Completing the square for a Coulomb-plus-quadratic potential in three dimensions

(a) A particle in three dimensions has H = −∇² + V with V = r² − 10/r (ħ²/2m = 1). E₀ is its lowest energy. Bound E₀ from below by factorizing H, and from above by a trial state.
(b) E₀ is its lowest energy with angular momentum ℓ = 1. The rest is as in (a).

Bounds are rounded outwards (lower ones down, upper ones up). Gaps, and the percentages by which bounds miss, come from the rounded numbers as printed.

(a) The ground state has no node, so work among radial states. Here ∇²ψ = ψ″ + 2ψ′/r, with weight r².

For real W(r), integrating ‖ψ′ + Wψ‖² by parts gives H = A†A + U, with A = d/dr + W and U = V + div W − W², where div W = W′ + 2W/r (it is enough to treat ψ that vanish near r = 0). As A†A ≥ 0, E₀ ≥ inf U, and a number lies under U if the difference can be written with no negative term.

With W = a, U = r² − a² + (2a − 10)/r, and inf U is largest near a = 5.01. For W = 501/100,
  div W = 501/(50r) and W² = 251001/10000
  U = r² − 251001/10000 + 1/(50r)
  r(U + 4993/200) = r³ − 1351r/10000 + 1/50 = r(r − 1/4)² + (1/2)(r − 1/5)² + 3r/1250 ≥ 0
so E₀ ≥ −4993/200 = −24.965.

With W = br + a, U = (1 − b²)r² − 2abr + 3b − a² + (2a − 10)/r, and inf U is largest near a = 5.00 and b = 0.0596. For W = r/20 + 5,
  div W = 3/20 + 10/r and W² = r²/400 + r/2 + 25
  U = 399r²/400 − r/2 − 497/20
  U + 299/12 = 399r²/400 − r/2 + 1/15 = (15/16)(r − 4/15)² + 3r²/50 ≥ 0
so E₀ ≥ −299/12 > −24.9167.

Upper bound. The mean energy of any trial state is at least E₀. The state ψ = e^(−ar) has ⟨rⁿ⁺¹⟩/⟨rⁿ⟩ = (n + 3)/(2a), and kinetic energy a². So ⟨H⟩ = a² + 3/a² − 10a, which has a minimum near a = 5.02, and a = 126/25 gives E₀ ≤ 15876/625 + 625/5292 − 252/5 < −24.8802.

So −24.9167 ≤ E₀ ≤ −24.8802, a gap of 0.14% of the kinetic energy (25.2). Numerically (uncertified) E₀ ≈ −24.88100. On the same scale the lower bounds −24.9650 and −24.9167 miss it by 0.33% and 0.14%, and the upper by 0.0032%. In the numerical state, and for the last W, ⟨A†A⟩ makes up 1% of E₀ + 299/12 and ⟨U + 299/12⟩ the other 99%.

(b) Writing ψ = rYf(r), with Y a spherical harmonic, makes f a radial function in 5 dimensions, with ∇²f = f″ + 4f′/r and weight r⁴.

For real W(r), integrating ‖f′ + Wf‖² by parts gives H = A†A + U, with A = d/dr + W and U = V + div W − W², where div W = W′ + 4W/r (it is enough to treat f that vanish near r = 0).

With W = a, U = r² − a² + (4a − 10)/r, and inf U is largest near a = 2.70. For W = 8/3,
  div W = 32/(3r) and W² = 64/9
  U = r² − 64/9 + 2/(3r)
  r(U + 227/40) = r³ − 517r/360 + 2/3 = r(r − 3/4)² + (3/2)(r − 2/3)² + r/720 ≥ 0
so E₀ ≥ −227/40 = −5.675.

With W = br + a, U = (1 − b²)r² − 2abr + 5b − a² + (4a − 10)/r, and inf U is largest near a = 2.50 and b = 0.321. For W = r/3 + 5/2,
  div W = 5/3 + 10/r and W² = r²/9 + 5r/3 + 25/4
  U = 8r²/9 − 5r/3 − 55/12
  U + 515/96 = 8r²/9 − 5r/3 + 25/32 = (8/9)(r − 15/16)² ≥ 0
so E₀ ≥ −515/96 > −5.3646.

With W = kr + b + a/r, U = (1 − k²)r² − 2bkr − 2ak − b² + 5k + (−2ab + 4b − 10)/r + (3a − a²)/r², and inf U is largest near a = 0.0398, b = 2.33 and k = 0.474. For W = 23r/50 + 117/50 + 1/(25r),
  div W = 23/10 + 234/(25r) + 3/(25r²) and W² = 529r²/2500 + 2691r/1250 + 13781/2500 + 117/(625r) + 1/(625r²)
  U = 1971r²/2500 − 2691r/1250 − 8031/2500 − 517/(625r) + 74/(625r²)
  r²(U + 529/100) = 1971r⁴/2500 − 2691r³/1250 + 2597r²/1250 − 517r/625 + 74/625 = (r − 1)²[(1971/2500)(r − 80/219)² + 709/501875] + (841/27500)(r − 18/29)² ≥ 0
so E₀ ≥ −529/100 = −5.29.

Upper bound. The state f = e^(−ar) has ⟨rⁿ⁺¹⟩/⟨rⁿ⟩ = (n + 5)/(2a), and kinetic energy a². So ⟨H⟩ = a² + 15/(2a²) − 5a, which has a minimum near a = 2.83, and a = 11/4 gives E₀ ≤ 121/16 + 120/121 − 55/4 = −10059/1936 < −5.1957.

A more flexible state does better. Take f = (1 + 3r/2)φ with φ = e^(−7r/2), so that f′/φ = −21r/4 − 2. Averaging over the normalized φ², ⟨rⁿ⁺¹⟩/⟨rⁿ⟩ = (n + 5)/7, so ⟨1/r⟩ = 7/4, ⟨r⟩ = 5/7, ⟨r²⟩ = 30/49, ⟨r³⟩ = 30/49 and ⟨r⁴⟩ = 240/343. Then
  norm = ⟨9r²/4 + 3r + 1⟩ = 135/98 + 15/7 + 1 = 443/98
  kinetic = ⟨441r²/16 + 21r + 4⟩ = 135/8 + 15 + 4 = 287/8
  potential = ⟨9r⁴/4 + 3r³ + r² − 45r/2 − 30 − 10/r⟩ = 540/343 + 90/49 + 30/49 − 225/14 − 30 − 35/2 = −20425/343
and E₀ ≤ (287/8 − 20425/343)/(443/98) < −5.2369.

So −5.2900 ≤ E₀ ≤ −5.2369, a gap of 0.67% of the kinetic energy (7.90). Numerically (uncertified) E₀ ≈ −5.24240. On the same scale the lower bounds −5.6750, −5.3646 and −5.2900 miss it by 5.5%, 1.5% and 0.60%, and the upper bounds −5.1957 and −5.2369 by 0.59% and 0.070%. In the numerical state, and for the last W, ⟨A†A⟩ makes up 2% of E₀ + 529/100 and ⟨U + 529/100⟩ the other 98%.